12 repelling beads joined by 11 springs into a tree

Classical beads a to l move in three dimensions. Each of the springs ab, bc, bh, bi, bj, bk, bl, cd, cf, de, fg has the energy r²/2, and each of the 66 pairs of beads adds 1/r², r being their distance. Springs can cross. Enclose the lowest energy E₀.

Bounds are rounded outwards (lower ones down, upper ones up), the best c down, and energies in other dimensions up. Unless stated otherwise, gaps come from the printed bounds, and shares of the gap are rounded so that they add up.

For any w > 0, 1/r² ≥ m(w) − wr²/2 with m = √(2w), and equality at w = 2/r⁴. Giving each pair a weight w leaves Σ m(w) plus a quadratic form in the positions, with the matrix Ω = L − L(w), where L is the springs' graph Laplacian and L(w) that of the weights. So Ω ⪰ 0 proves E₀ ≥ Σ m(w).

Equal weights. The degrees are 1, 7, 3, 2, 1, 2, 1, 1, 1, 1, 1, 1, and det(λ − L) = λ(λ − 1)⁵(λ − 4)(λ² − 3λ + 1)(λ³ − 10λ² + 16λ − 3). Its lowest nonzero root, 0.216, must cover the eigenvalue 12w of L(w), so w = 0.018 and E₀ ≥ 12.52.

Paths. There are 11, 26, 16, 13 pairs at graph distances D = 1, 2, 3, 4. Try w = c/D⁴. By Cauchy–Schwarz a pair's r² is at most D times the sum of r² along a shortest path, so it loads each spring there by c/D³, shared equally among such paths. The loads, divided by c, are
bc: 1 + 8/8 + 14/27 + 12/64 = 2.706
ab bh bi bj bk bl: 1 + 6/8 + 2/27 + 2/64 = 1.8553
cd cf: 1 + 3/8 + 9/27 + 7/64 = 1.8177
de fg: 1 + 1/8 + 2/27 + 7/64 = 1.3084
Loads up to 1 keep Ω ⪰ 0, so c ≈ 0.3695. The unrounded c gives m ≈ 0.8597, 0.2149, 0.0955, 0.0537 and E₀ ≥ 17.27. Testing Ω directly allows c = 0.5261, for 20.60.

Free weights. E is convex in the Gram matrix of the beads, so its minimum in 11 dimensions is easy to find, and its unrounded distances give the best w, here rounded down.
pairs | D | r | w | m | r in 3D
ab bh bi bj bk bl | 1 | 1.474 | 0.423 | 0.9198 | 1.49–1.51
bc | 1 | 1.788 | 0.195 | 0.6245 | 1.83
cd cf | 1 | 1.438 | 0.468 | 0.9675 | 1.44
de fg | 1 | 1.274 | 0.758 | 1.2313 | 1.28
ac ch ci cj ck cl | 2 | 2.579 | 0.0452 | 0.3007 | 2.34–3.34
ah ai aj ak al hi hj hk hl ij ik il jk jl kl | 2 | 2.215 | 0.083 | 0.4074 | 1.76–2.85
bd bf | 2 | 2.930 | 0.0271 | 0.2328 | 2.99
ce cg | 2 | 2.711 | 0.037 | 0.2720 | 2.72
df | 2 | 2.195 | 0.0861 | 0.4150 | 2.14
ad af dh di dj dk dl fh fi fj fk fl | 3 | 3.564 | 0.0123 | 0.1568 | 3.11–4.44
be bg | 3 | 4.115 | 0.00697 | 0.1181 | 4.19
dg ef | 3 | 3.253 | 0.0178 | 0.1887 | 3.17
ae ag eh ei ej ek el gh gi gj gk gl | 4 | 4.655 | 0.00425 | 0.0922 | 4.02–5.57
eg | 4 | 4.080 | 0.00721 | 0.1201 | 3.95
Ω has the diagonal 0.084, 4.199, 1.524, 0.569, 0.148, 0.569, 0.148, 0.084, 0.084, 0.084, 0.084, 0.084, and exact elimination finds only the positive pivots 0.08, 0.221, 0.399, 0.301, 0.004, 0.03, 0.0006, 0.0006, 0.0005, 0.0005, 0.0004. So E₀ ≥ 23.60. Weights of 14 digits (0.01 s) give 23.61, and with the best of 150 descents in 3D,
23.61 ≤ E₀ ≤ 24.28.

Relative to the upper bound, the gap is 48% with equal weights, 29% with paths, 15% with the best c and 2.8% with free weights. The relaxed optimum spans 7 dimensions (numerically), with Σx² = 31.8, 10.7, 2.45, 2.45, 2.45, 2.45, 2.45 along its principal axes. The trial has Σx² = 35.3, 15.6, 5.61. Of the gap, from unrounded values, 0.1% is the quadratic form Ω, and the tangents lose 99.9%, led by the rows of ah (76.5%), ad (9.7%) and ac (7.9%). The best energies found in 1D (50.24) and in 2D (25.99) obey the same bound.